Matching powers in a factorization for a five-term power-law potential in three dimensions

A particle in three dimensions has H = −∇² + V with V = 9r⁴/4 + 9r³ + 12r² − 6r − 6/r (ħ²/2m = 1). E₀ is its lowest energy with angular momentum ℓ = 2. Choose the factorization so as to cancel as much of V as possible. Does it give E₀ exactly?

Bounds are rounded outwards (lower ones down, upper ones up). Percentages come from the rounded numbers as printed.

Writing ψ = r²Yf(r), with Y a spherical harmonic, makes f a radial function in 7 dimensions, with ∇²f = f″ + 6f′/r and weight r⁶.

For real W(r), integrating ‖f′ + Wf‖² by parts gives H = A†A + U, with A = d/dr + W and U = V + div W − W², where div W = W′ + 6W/r (it is enough to treat f that vanish near r = 0). As A†A ≥ 0, E₀ ≥ inf U, and a number lies under U if the difference can be written with no negative term. Take W = ar² + br + k, and cancel the coefficients in U of
  r⁴: 9/4 − a² = 0, take a = 3/2
  r³: 9 − 2ab = 9 − 3b = 0, so b = 3
  r²: −2ak − b² + 12 = 3 − 3k = 0, so k = 1

With W = 3r²/2 + 3r + 1,
  div W = 12r + 21 + 6/r and W² = 9r⁴/4 + 9r³ + 12r² + 6r + 1
  U = 20
is constant. A annihilates χ = exp(−∫W), and χ = e^(−r³/2 − 3r²/2 − r) has finite energy. So E₀ = 20 exactly.

For comparison: the state f = e^(−a²r²/2) has ⟨rⁿ⁺²⟩/⟨rⁿ⟩ = (n + 7)/(2a²) and ⟨r⟩ = 16/(5√π·a), and kinetic energy 7a²/2. So ⟨H⟩ = 7a²/2 + 567/(16a⁴) + 576/(5√π·a³) + 42/a² − 96/(5√π·a) − 32a/(5√π), which has a minimum near a = 2.35, and a = 12/5 gives E₀ ≤ 504/25 + 4375/4096 + 25/(3√π) + 175/24 − 8/√π − 384/(25√π) < 20.042. That is too high by 0.22% of the kinetic energy (19.4).